H₄³⁺ as a chain of two pairs: a two-sided bound from Temple's inequality, with the next level bounded by Sturmians

An electron moves around these fixed nuclei, with positions (x, y, z) in bohr:
  1: charge 1 at (0, 0, −2.8)
  2: charge 1 at (0, 0, −1.2)
  3: charge 1 at (0, 0, 1.2)
  4: charge 1 at (0, 0, 2.8)
E is the ground-state energy. In atomic units, without the constant repulsion between the nuclei, H = −∇²/2 + V, where V is the sum over the nuclei of −(charge)/(distance from the nucleus). Write Δ for ∇².
A variational calculation with many Gaussians gives E ≈ −1.8530 (computed). It guides the search, but the proof does not rely on it. The task is to bound E from both sides, without a basis set. Proved bounds are rounded outwards at each step, and the window comes from the printed bounds.

Let E₁ be the next level among states that are even in x, y and z, as the lowest one is. On these states (H − E)(H − E₁) ≥ 0, as no level lies between. For a trial state with mean ⟨H⟩ < E₁ and variance σ² = ⟨H²⟩ − ⟨H⟩², that gives
  ⟨H⟩ − σ²/(E₁ − ⟨H⟩) ≤ E ≤ ⟨H⟩ (Temple's inequality).
E₁ may be replaced by a proved lower bound that is still above ⟨H⟩, but not by a variational estimate, which is too high. So first bound E₁ from below.

Let T = (k² − ∇²)/2. By the Birman–Schwinger principle, H has as many levels below −k²/2 as −kT⁻¹V has eigenvalues above k. For one nucleus of charge Z, that operator's eigenvalues are Z/n, and its eigenfunctions are the Sturmians of shell n, which are hydrogen-like orbitals that all have the exponent k. Keep the shells n ≤ N on each nucleus, and raise its other eigenvalues to Z/(N + 1). In the inner product ⟨f|T|g⟩, that gives
  −kT⁻¹V ≤ C + F,
where the number C is the sum of Z/(N + 1) over the nuclei, and F is the sum of Z(1/n − 1/(N + 1)) times the projection on each shell that is kept. F has finite rank, so its eigenvalues are those of a small matrix of the Sturmians' overlaps. These are polynomials times exponentials, such as (1 + kR) exp(−kR) for two 1s Sturmians a distance R apart. If C plus F's second largest eigenvalue on these states is at most k, then E₁ ≥ −k²/2. Each step tries one more shell on each group of nuclei, up to N = 3, and keeps the best if it gains enough. Here are the smallest such k, rounded up, as shells are added, where N is listed for the groups of nuclei {1, 4} and {2, 3}:
  N | size of the matrix | C | k | F's two largest eigenvalues | −k²/2, rounded down
  1, 1 | 2 | 2.000 | 2.46 | 0.553, 0.456 | −3.03
  2, 1 | 4 | 1.667 | 2.19 | 0.705, 0.516 | −2.40
  1, 2 | 4 | 1.667 | 2.18 | 0.724, 0.509 | −2.38 (kept)
  2, 2 | 6 | 1.333 | 1.96 | 0.853, 0.619 | −1.93 (kept)
  1, 3 | 8 | 1.500 | 2.07 | 0.844, 0.568 | −2.15
  3, 2 | 10 | 1.167 | 1.86 | 0.959, 0.689 | −1.73 (kept)
  2, 3 | 10 | 1.167 | 1.86 | 0.986, 0.687 | −1.73
  3, 3 | 14 | 1.000 | 1.77 | 1.102, 0.763 | −1.57 (kept)
At k = 1.77, the condition was verified in interval arithmetic, which proves E₁ ≥ −1.57.

Terms that are alike share a coefficient, and are written as sums:
  Σ is over all the nuclei
  Σ_A is over nuclei 1 and 4
  Σ_B is over nuclei 2 and 3
  Σ_K is over the pairs (1, 2) and (4, 3), 1.6 apart
  Σ_L is over the pair (2, 3), 2.4 apart
Inside a sum, a is the electron's distance from the first nucleus and b from the second. So |∇a| = 1 and Δa = 2/a, and c = ∇a·∇b is the cosine of the angle between the directions to the two nuclei. Also r² = x² + y² + z².

Now take ψ = P, with P a combination of Slater-like functions, so that Hψ = VP − ΔP/2. The variance is the mean square of Hψ/ψ − ⟨H⟩, the deviation of the local energy. The tables of regions show where that is large, but do not steer the search. Each round scans a fixed list of functions, with exponents and constants sized from the variational calculation, skipping any that are nearly combinations of those in use. Of the candidates that do not raise ⟨H⟩ too far, it keeps the one that gives the least σ². The others shown are sampled afterwards, favouring a low σ² or ⟨H⟩ but leaving out near-ties with the one kept. These rounds are only computed, and the last state is then treated rigorously.

Using the computed E, draw an exponent at random near 0.9√(−2E), and round it. Start with equal orbitals on all the nuclei, P = Σ(exp(−1.7a)).
Then ⟨H⟩ ≈ −1.730 and σ² ≈ 0.76. Temple's correction is about 0.76/0.16 ≈ 4.8.

Round 1. The variance comes from these regions:
  region | probability | share of σ² | mean deviation there
  within 0.5 of nucleus 1 or 4 | 10% | 49% | 1.2
  within 0.5 of nucleus 2 or 3 | 11% | 38% | 0.8
  in between | 76% | 13% | −0.26
  over 2 from every nucleus | 3% | under 0.5% | −0.27
Some of the candidates have these Laplacians:
  f = Σ_B(a exp(−1.7a)), Δf = Σ_B((2/a − 6.8 + 2.89a) exp(−1.7a)).
  f = Σ_K((a + b) exp(−0.85a − 0.85b)), Δf = Σ_K((2/a − 1.7(a + b)/a + 2/b − 1.7(a + b)/b − 3.4(1 + c) + 1.445(1 + c)(a + b)) exp(−0.85a − 0.85b)).
  f = Σ_K(exp(−0.85a − 0.85b)), Δf = Σ_K((−1.7/a − 1.7/b + 1.445(1 + c)) exp(−0.85a − 0.85b)).
  f = Σ_L(ab exp(−3a − 3b)), Δf = Σ_L((2a/b + 2b/a − 6a(2 + c) − 6b(2 + c) + 2c + 18ab(1 + c)) exp(−3a − 3b)).
  f = Σ_A(a exp(−1.7a)), Δf = Σ_A((2/a − 6.8 + 2.89a) exp(−1.7a)).
With the coefficients that minimize σ² for each of the 81 candidates, the results include:
  function | its coefficient | ⟨H⟩ | σ²
  Σ_B(a exp(−1.7a)) | 0.90 | −1.831 | 0.141
  Σ_K((a + b) exp(−0.85a − 0.85b)) | 1.5 | −1.793 | 0.0592
  Σ_K(exp(−0.85a − 0.85b)) | 8.4 | −1.767 | 0.0936
  Σ_L(ab exp(−3a − 3b)) | 250 | −1.735 | 0.583
  Σ_A(a exp(−1.7a)) | 0.87 | −1.732 | 0.195
Keep Σ_K((a + b) exp(−0.85a − 0.85b)). Rounded, P = Σ(exp(−1.7a)) + 1.5 Σ_K((a + b) exp(−0.85a − 0.85b)).
Then ⟨H⟩ ≈ −1.792 and σ² ≈ 0.059. Temple's correction is about 0.059/0.22 ≈ 0.27.

Round 2. The variance comes from these regions:
  region | probability | share of σ² | mean deviation there
  within 0.5 of nucleus 1 or 4 | 5% | 9% | 0.08
  within 0.5 of nucleus 2 or 3 | 6% | 11% | −0.28
  in between | 80% | 73% | within ±0.005
  over 2 from every nucleus | 9% | 7% | 0.18
Some of the candidates have these Laplacians:
  f = Σ_K((a² − b²) exp(−6a)), Δf = Σ_K((−36a + 12b²/a + 36a² − 36b² + 24bc) exp(−6a)).
  f = Σ_L(b² exp(−1.7a) + a² exp(−1.7b)), Δf = Σ_L((6 − 3.4b²/a + 2.89b² − 6.8bc) exp(−1.7a) + (6 − 3.4a²/b + 2.89a² − 6.8ac) exp(−1.7b)).
  f = Σ_A(exp(−6a)), Δf = Σ_A((36 − 12/a) exp(−6a)).
  f = Σ_L(exp(−0.34a − 1.36b) + exp(−1.36a − 0.34b)), Δf = Σ_L((−0.68/a − 2.72/b + 0.1156(17 + 8c)) exp(−0.34a − 1.36b) + (−2.72/a − 0.68/b + 0.1156(17 + 8c)) exp(−1.36a − 0.34b)).
  f = Σ_B(exp(−6a)), Δf = Σ_B((36 − 12/a) exp(−6a)).
  f = Σ_K((a − b)² exp(−0.85a − 0.85b)), Δf = Σ_K((4(a − b)/a − 1.7(a − b)²/a − 4(a − b)/b − 1.7(a − b)²/b + 4(1 − c) + 1.445(1 + c)(a − b)²) exp(−0.85a − 0.85b)).
With the coefficients that minimize σ² for each of the 80 candidates, the results include:
  function | its coefficient | ⟨H⟩ | σ²
  Σ_K((a² − b²) exp(−6a)) | 0.022 | −1.795 | 0.0561
  Σ_K(exp(−0.85a − 0.85b)) | 2.9 | −1.798 | 0.0351
  Σ_L(b² exp(−1.7a) + a² exp(−1.7b)) | 0.029 | −1.795 | 0.0569
  Σ_A(exp(−6a)) | −0.052 | −1.794 | 0.0567
  Σ_L(exp(−0.34a − 1.36b) + exp(−1.36a − 0.34b)) | 2.7 | −1.834 | 0.0400
  Σ_B(exp(−6a)) | −0.031 | −1.794 | 0.0584
  Σ_K((a − b)² exp(−0.85a − 0.85b)) | −0.48 | −1.797 | 0.0399
Keep Σ_K(exp(−0.85a − 0.85b)). Rounded, P = Σ(exp(−1.7a)) + 1.2 Σ_K((a + b) exp(−0.85a − 0.85b)) + 3 Σ_K(exp(−0.85a − 0.85b)).
Then ⟨H⟩ ≈ −1.797 and σ² ≈ 0.035. Temple's correction is about 0.035/0.23 ≈ 0.15.

Round 3. The variance comes from these regions:
  region | probability | share of σ² | mean deviation there
  within 0.5 of nucleus 1 or 4 | 6% | 6% | 0.15
  within 0.5 of nucleus 2 or 3 | 7% | 8% | −0.18
  in between | 81% | 82% | within ±0.005
  over 2 from every nucleus | 6% | 4% | 0.09
Some of the candidates have these Laplacians:
  f = Σ_L(exp(−0.85a − 0.85b)), Δf = Σ_L((−1.7/a − 1.7/b + 1.445(1 + c)) exp(−0.85a − 0.85b)).
  f = Σ_B(a² exp(−3a)), Δf = Σ_B((6 − 18a + 9a²) exp(−3a)).
  f = Σ_L(exp(−0.85a − 0.85b)/(a + b)), Δf = Σ_L((−1.7/(a(a + b)) − 1.7/(b(a + b)) + 1.445(1 + c)/(a + b) − 2/(a(a + b)²) − 2/(b(a + b)²) + 3.4(1 + c)/(a + b)² + 4(1 + c)/(a + b)³) exp(−0.85a − 0.85b)).
  f = Σ_L((a + b) exp(−0.85a − 0.85b)), Δf = Σ_L((2/a − 1.7(a + b)/a + 2/b − 1.7(a + b)/b − 3.4(1 + c) + 1.445(1 + c)(a + b)) exp(−0.85a − 0.85b)).
With the coefficients that minimize σ² for each of the 79 candidates, the results include:
  function | its coefficient | ⟨H⟩ | σ²
  Σ_L(exp(−0.85a − 0.85b)) | 8.4 | −1.8455 | 0.00932
  Σ_K((a − b)² exp(−0.85a − 0.85b)) | 1.5 | −1.7980 | 0.0346
  Σ_B(a² exp(−3a)) | 0.56 | −1.8022 | 0.0340
  Σ_L(exp(−0.85a − 0.85b)/(a + b)) | 11 | −1.8263 | 0.0213
  Σ_L((a + b) exp(−0.85a − 0.85b)) | 2.1 | −1.8402 | 0.0176
Keep Σ_L(exp(−0.85a − 0.85b)). Rounded, P = Σ(exp(−1.7a)) + 0.8 Σ_K((a + b) exp(−0.85a − 0.85b)) + 4 Σ_K(exp(−0.85a − 0.85b)) + 8 Σ_L(exp(−0.85a − 0.85b)).
Then ⟨H⟩ ≈ −1.846 and σ² ≈ 0.0095. Temple's correction is about 0.0095/0.28 ≈ 0.034.

Round 4. The variance comes from these regions:
  region | probability | share of σ² | mean deviation there
  within 0.5 of nucleus 1 or 4 | 4% | 18% | 0.16
  within 0.5 of nucleus 2 or 3 | 8% | 15% | −0.11
  in between | 82% | 62% | within ±0.005
  over 2 from every nucleus | 6% | 5% | 0.03
Some of the candidates have these Laplacians:
  f = Σ_K(exp(−1.7a)/(3 + b)), Δf = Σ_K((−3.4/(a(3 + b)) + 2.89/(3 + b) − 2/(b(3 + b)²) + 3.4c/(3 + b)² + 2/(3 + b)³) exp(−1.7a)).
  f = Σ_L(exp(−1.7a − 0.85b) + exp(−0.85a − 1.7b)), Δf = Σ_L((−3.4/a − 1.7/b + 0.7225(5 + 4c)) exp(−1.7a − 0.85b) + (−1.7/a − 3.4/b + 0.7225(5 + 4c)) exp(−0.85a − 1.7b)).
  f = Σ_K(exp(−0.34a − 1.36b)), Δf = Σ_K((−0.68/a − 2.72/b + 0.1156(17 + 8c)) exp(−0.34a − 1.36b)).
With the coefficients that minimize σ² for each of the 78 candidates, the results include:
  function | its coefficient | ⟨H⟩ | σ²
  Σ_K(exp(−1.7a)/(3 + b)) | −1.7 | −1.8486 | 0.00624
  Σ_L(exp(−0.34a − 1.36b) + exp(−1.36a − 0.34b)) | 2.3 | −1.8494 | 0.00553
  Σ_L(exp(−1.7a − 0.85b) + exp(−0.85a − 1.7b)) | no gain (meaning under about 1%)
  Σ_K(exp(−0.34a − 1.36b)) | 1.4 | −1.8499 | 0.00494
Keep Σ_K(exp(−0.34a − 1.36b)). Rounded, P = Σ(exp(−1.7a)) + Σ_K((a + b) exp(−0.85a − 0.85b)) + 4 Σ_K(exp(−0.85a − 0.85b)) + 10 Σ_L(exp(−0.85a − 0.85b)) + 1.4 Σ_K(exp(−0.34a − 1.36b)).
Then ⟨H⟩ ≈ −1.850 and σ² ≈ 0.0050. Temple's correction is about 0.0050/0.28 ≈ 0.018.

Round 5. The variance comes from these regions:
  region | probability | share of σ² | mean deviation there
  within 0.5 of nucleus 1 or 4 | 3% | 2% | −0.02
  within 0.5 of nucleus 2 or 3 | 9% | 13% | within ±0.005
  in between | 82% | 76% | within ±0.005
  over 2 from every nucleus | 6% | 9% | 0.03
Some of the candidates have these Laplacians:
  f = Σ_L(exp(−1.5a − 1.5b)), Δf = Σ_L((−3/a − 3/b + 4.5 + 4.5c) exp(−1.5a − 1.5b)).
With the coefficients that minimize σ² for each of the 76 candidates, the results include:
  function | its coefficient | ⟨H⟩ | σ²
  Σ_L(exp(−1.5a − 1.5b)) | −14 | −1.8521 | 0.00202
  Σ_B(exp(−6a)) | −0.080 | −1.8504 | 0.00406
  Σ_A(exp(−6a)) | 0.036 | −1.8502 | 0.00479
  Σ_L(exp(−1.7a − 0.85b) + exp(−0.85a − 1.7b)) | −3.9 | −1.8520 | 0.00252
  Σ_K((a² − b²) exp(−6a)) | −0.013 | −1.8502 | 0.00480
Keep Σ_L(exp(−1.5a − 1.5b)). Rounded, P = Σ(exp(−1.7a)) + 0.7 Σ_K((a + b) exp(−0.85a − 0.85b)) + 3.6 Σ_K(exp(−0.85a − 0.85b)) + 13 Σ_L(exp(−0.85a − 0.85b)) + 1.6 Σ_K(exp(−0.34a − 1.36b)) − 14 Σ_L(exp(−1.5a − 1.5b)).
Then ⟨H⟩ ≈ −1.8522 and σ² ≈ 0.0020. Temple's correction is about 0.0020/0.28 ≈ 0.0071.
One more round still finds a gain, but only five rounds were planned, so stop here.

For the last state kept, integration with interval arithmetic on boxes, with separate bounds at the nuclei and far away, gives −1.85244 ≤ ⟨H⟩ ≤ −1.85194 and σ² ≤ 0.00207. Temple's correction is at most 0.00207/0.281 ≤ 0.00737, which proves −1.85981 ≤ E ≤ −1.85194, a window of 0.0079.